LiHe₃⁸⁺ as an irregular planar cluster: a lower bound from the local energy of a combination of Slater functions

An electron moves around these fixed nuclei, with positions (x, y, z) in bohr:
  1: charge 3 at (−0.07, 0.06, 0)
  2: charge 2 at (0.31, −0.47, 0)
  3: charge 2 at (−0.79, 0.02, 0)
  4: charge 2 at (0.71, 0.23, 0)
E is the ground-state energy. In atomic units, without the constant repulsion between the nuclei, H = −∇²/2 + V, where V is the sum over the nuclei of −(charge)/(distance from the nucleus). Write Δ for ∇².
A variational calculation with many Gaussians gives E ≈ −12.94 (computed). The task is to prove a lower bound without a basis set.

Terms that are alike share a coefficient, and are written as sums:
  Σ is over all the nuclei
  Σ_C is over nucleus 3
  Σ_D is over nucleus 4
  Σ_K is over the pair (1, 2), 0.65 apart
  Σ_L is over the pair (1, 3), 0.72 apart
  Σ_M is over the pair (1, 4), 0.80 apart
  Σ_N is over the pair (2, 4), 0.81 apart
  Σ_T is over the triple (1, 2, 4)
Inside a sum, a, b and d are the electron's distances from the first, second and third nucleus. So |∇a| = 1 and Δa = 2/a, and c = ∇a·∇b is the cosine of the angle between the directions to the two nuclei. Also r² = x² + y² + z².

For a positive function P, which may have cusps but no kink across a surface, the local energy of φ = P is
  W = Hφ/φ = V − ΔP/(2P).
For any state ψ, integration by parts gives ⟨ψ|H − W|ψ⟩ = ∫|∇ψ − ψ∇φ/φ|²/2 ≥ 0, so E ≥ inf W (Barta's inequality). If P is a linear combination of fixed functions, W ≥ a given bound is one linear constraint on the coefficients for each point, so the best bound comes from linear programs, and needs no integrals. Only a few constraints are active. Adding a multiple of f to P changes W at the rate ((V − W)f − Δf/2)/P. The sum of these rates, weighted by the active constraints' Lagrange multipliers, is the rate at which the best bound starts to change, so it gives the coefficient's sign. The exception is an f that outgrows P far away, as a negative coefficient would then make P negative. Limits are for ε → 0⁺. Where W diverges, the constraint is that its leading coefficient is not negative, and the rates are those of that coefficient. The rates use the printed coefficients. Multipliers and optimized values are only computed. The multipliers add up to 1, apart from those where W diverges, and negligible ones are left out. “Proved” means that P > 0 and W ≥ the bound were verified for all configurations by interval arithmetic on boxes, with 1/r as a coordinate far away, and with each pole bounded through its coefficient. Proved bounds are rounded down, and the gaps and their percentages come from the bounds and E as printed.

Far away, W tends to −k²/2 if P falls off as exp(−kr), so the bound can only approach E if k ≤ √(−2E) ≈ 5.09. Start with equal orbitals on all the nuclei, P = Σ(exp(−4.6a)). At a nucleus, W has a pole with coefficient 4.6/P minus the charge. For one nucleus of each kind:
  nucleus 1: P ≈ 1.111, coefficient 1.140
  nucleus 2: P ≈ 1.078, coefficient 2.267
  nucleus 3: P ≈ 1.041, coefficient 2.419
  nucleus 4: P ≈ 1.051, coefficient 2.377
No pole is negative, and E ≥ −18.3 is proved, which leaves a gap of 5.4 to the computed E. W is lowest at (0.27, −0.03, 0), 0.35 from nucleus 1, which is constraint (1).

Each new term comes from a scan of simple ones, with exponents and constants sized from the variational calculation. Every candidate in turn is added, with all the coefficients roughly optimized, and is set aside if that fails or makes them very large. One of the rest is picked by how close its bound comes to the computed E, with a penalty for a long formula. The other candidates shown are sampled afterwards, favouring those that gain, but leaving out any that beat it or nearly tie. Pairs of the candidates shown are tried too, though some may be skipped. A pair is kept only if it looks clearly better than those tried that include the term picked and have no tiny coefficient. The search also tries dropping a term that it added earlier. These tries are reported only when they are adopted.

Round 1. About 160 candidates are tried for a term βf, including these:
  f = Σ_L((b² − a²) exp(−6b)), Δf = Σ_L((12a²/b − 36b − 36a² + 24ac + 36b²) exp(−6b)).
  f = Σ_L((a + b) exp(−2.3a − 2.3b)), Δf = Σ_L((2/a − 4.6(a + b)/a + 2/b − 4.6(a + b)/b − 9.2(1 + c) + 10.58(1 + c)(a + b)) exp(−2.3a − 2.3b)). It outgrows P far away, so β ≥ 0.
  f = Σ_C(exp(−6a)), Δf = Σ_C((36 − 12/a) exp(−6a)).
  f = exp(−4.6√(0.2 + r²)), Δf = (21.16r²/(0.2 + r²) + 4.6r²/((0.2 + r²)√(0.2 + r²)) − 13.8/√(0.2 + r²)) exp(−4.6√(0.2 + r²)).
  f = Σ_L(exp(−3a − 3b)), Δf = Σ_L((−6/a − 6/b + 18 + 18c) exp(−3a − 3b)).
  f = exp(−6√(0.5 + r²)), Δf = (36r²/(0.5 + r²) + 6r²/((0.5 + r²)√(0.5 + r²)) − 18/√(0.5 + r²)) exp(−6√(0.5 + r²)).
  f = Σ_L((a² − b²) exp(−6a)), Δf = Σ_L((−36a + 12b²/a + 36a² − 36b² + 24bc) exp(−6a)).
With all the coefficients optimized again:
  f | rate at (1) | best β | bound
  Σ_L((b² − a²) exp(−6b)) | −0.018 | no gain (meaning under about 1% of what is left to gain)
  Σ_L((a + b) exp(−2.3a − 2.3b)) | 0.17 | 4.3 | −17.8
  Σ_C(exp(−6a)) | −0.052 | no gain
  exp(−4.6√(0.2 + r²)) | 1.8 | 3.3 | −15.8
  Σ_L(exp(−3a − 3b)) | −0.24 | −0.38 | −18.1
  exp(−6√(0.5 + r²)) | 0.21 | 27 | −15.6
  Σ_L((a² − b²) exp(−6a)) | −1.9 | −0.38 | −17.7
Keep exp(−6√(0.5 + r²)), so that P = Σ(exp(−4.6a)) + β exp(−6√(0.5 + r²)).
With β = 27, E ≥ −15.7 is proved, which leaves a gap of 2.8.
At the optimum, the active constraints are:
  (1) (0.47, −0.09, 0), 0.40 from nucleus 4: multiplier 0.89
  (2) (−0.02, 0, 0), 0.078 from nucleus 1: multiplier 0.11

Round 2. About 160 candidates are tried for a term γf, including these:
  f = Σ_N(exp(−0.92a − 3.68b)), Δf = Σ_N((−1.84/a − 7.36/b + 0.8464(17 + 8c)) exp(−0.92a − 3.68b)).
  f = Σ_C(a exp(−4.6a)), Δf = Σ_C((2/a − 18.4 + 21.16a) exp(−4.6a)). It outgrows P far away, so γ ≥ 0.
  f = Σ_K(exp(−3a − 3b)), Δf = Σ_K((−6/a − 6/b + 18 + 18c) exp(−3a − 3b)).
  f = Σ_D(exp(−4.6a)/(0.5 + a)), Δf = Σ_D((−9.2/(a(0.5 + a)) + 21.16/(0.5 + a) − 2/(a(0.5 + a)²) + 9.2/(0.5 + a)² + 2/(0.5 + a)³) exp(−4.6a)).
  f = Σ_L(ab exp(−2.3a − 2.3b)), Δf = Σ_L((2a/b + 2b/a − 4.6a(2 + c) − 4.6b(2 + c) + 2c + 10.58ab(1 + c)) exp(−2.3a − 2.3b)). It outgrows P far away, so γ ≥ 0.
  f = Σ_N((a − b) exp(−4.6a)), Δf = Σ_N((2/a − 2/b − 18.4 + 9.2b/a + 21.16a − 21.16b + 9.2c) exp(−4.6a)).
  f = Σ_K(exp(−2.3a − 4.6b)), Δf = Σ_K((−4.6/a − 9.2/b + 5.29(5 + 4c)) exp(−2.3a − 4.6b)).
With all the coefficients optimized again:
  f | rates at (1), (2) | weighted sum | best γ | bound
  Σ_N(exp(−0.92a − 3.68b)) | 1.8, −0.96 | 1.5 | 0.36 | −15.37
  Σ_C(a exp(−4.6a)) | −0.035, −0.58 | −0.095 | no gain
  Σ_K(exp(−3a − 3b)) | 0.13, 1.4 | 0.27 | 1.0 | −15.52
  Σ_D(exp(−4.6a)/(0.5 + a)) | −1.2, −0.75 | −1.2 | −0.26 | −15.29
  Σ_L(ab exp(−2.3a − 2.3b)) | 0.016, −0.92 | −0.087 | no gain
  Σ_N((a − b) exp(−4.6a)) | 2.5, 0.54 | 2.3 | 0.68 | −15.02
  Σ_K(exp(−2.3a − 4.6b)) | −0.036, 0.16 | −0.014 | no gain
Keep Σ_N((a − b) exp(−4.6a)), so that P = Σ(exp(−4.6a)) + β exp(−6√(0.5 + r²)) + γ Σ_N((a − b) exp(−4.6a)).
With γ = 0.6 and β = 25, E ≥ −15.1 is proved, which leaves a gap of 2.2.

Round 3. About 160 candidates are tried for a term δf, including these:
  f = Σ_K(exp(−3.68a − 0.92b)), Δf = Σ_K((−7.36/a − 1.84/b + 0.8464(17 + 8c)) exp(−3.68a − 0.92b)).
  f = Σ_M(exp(−4.6a − 2.3b)), Δf = Σ_M((−9.2/a − 4.6/b + 5.29(5 + 4c)) exp(−4.6a − 2.3b)).
  f = Σ_L(exp(−4.6b)/(0.5 + a)), Δf = Σ_L((−9.2/(b(0.5 + a)) + 21.16/(0.5 + a) − 2/(a(0.5 + a)²) + 9.2c/(0.5 + a)² + 2/(0.5 + a)³) exp(−4.6b)).
  f = Σ_K(exp(−4.6b)/(1 + a)), Δf = Σ_K((−9.2/(b(1 + a)) + 21.16/(1 + a) − 2/(a(1 + a)²) + 9.2c/(1 + a)² + 2/(1 + a)³) exp(−4.6b)).
  f = Σ_C(a² exp(−15a)), Δf = Σ_C((6 − 90a + 225a²) exp(−15a)).
  f = Σ_M(exp(−4.6b)/(1 + a)), Δf = Σ_M((−9.2/(b(1 + a)) + 21.16/(1 + a) − 2/(a(1 + a)²) + 9.2c/(1 + a)² + 2/(1 + a)³) exp(−4.6b)).
  f = Σ_L(exp(−4.6a)/(1 + b)), Δf = Σ_L((−9.2/(a(1 + b)) + 21.16/(1 + b) − 2/(b(1 + b)²) + 9.2c/(1 + b)² + 2/(1 + b)³) exp(−4.6a)).
With all the coefficients optimized again:
  f | best δ | bound
  Σ_K(exp(−3.68a − 0.92b)) | 0.45 | −14.96
  Σ_M(exp(−4.6a − 2.3b)) | no gain
  Σ_L(exp(−4.6b)/(0.5 + a)) | 0.20 | −14.79
  Σ_K(exp(−4.6b)/(1 + a)) | −0.31 | −14.97
  Σ_C(a² exp(−15a)) | −31 | −14.72
  Σ_M(exp(−4.6b)/(1 + a)) | −0.39 | −14.97
  Σ_L(exp(−4.6a)/(1 + b)) | 0.38 | −14.64
Keep Σ_L(exp(−4.6a)/(1 + b)), so that P = Σ(exp(−4.6a)) + β exp(−6√(0.5 + r²)) + γ Σ_N((a − b) exp(−4.6a)) + δ Σ_L(exp(−4.6a)/(1 + b)).
With δ = 0.4, γ = 0.6 and β = 30, E ≥ −14.66 is proved, which leaves a gap of 1.7.

So far, P = Σ(exp(−4.6a)) + 30 exp(−6√(0.5 + r²)) + 0.6 Σ_N((a − b) exp(−4.6a)) + 0.4 Σ_L(exp(−4.6a)/(1 + b))
gives E ≥ −14.66. The gap is 13% of the binding energy, −E.

The search went further, and tried other values of k. Those steps are left out, as each gained little or was not proved, but they did lead to a better bound. The best one proved is E ≥ −14.55, which leaves a gap of 1.6, and comes from
  P = Σ(exp(−4.6a)) + 34 exp(−6√(0.5 + r²)) + 0.5 Σ_N((a − b) exp(−4.6a)) + Σ_L(exp(−4.6a)/(1 + b)) + 0.5 Σ_T((a + b + d) exp(−1.6a − 1.6b − 1.6d)).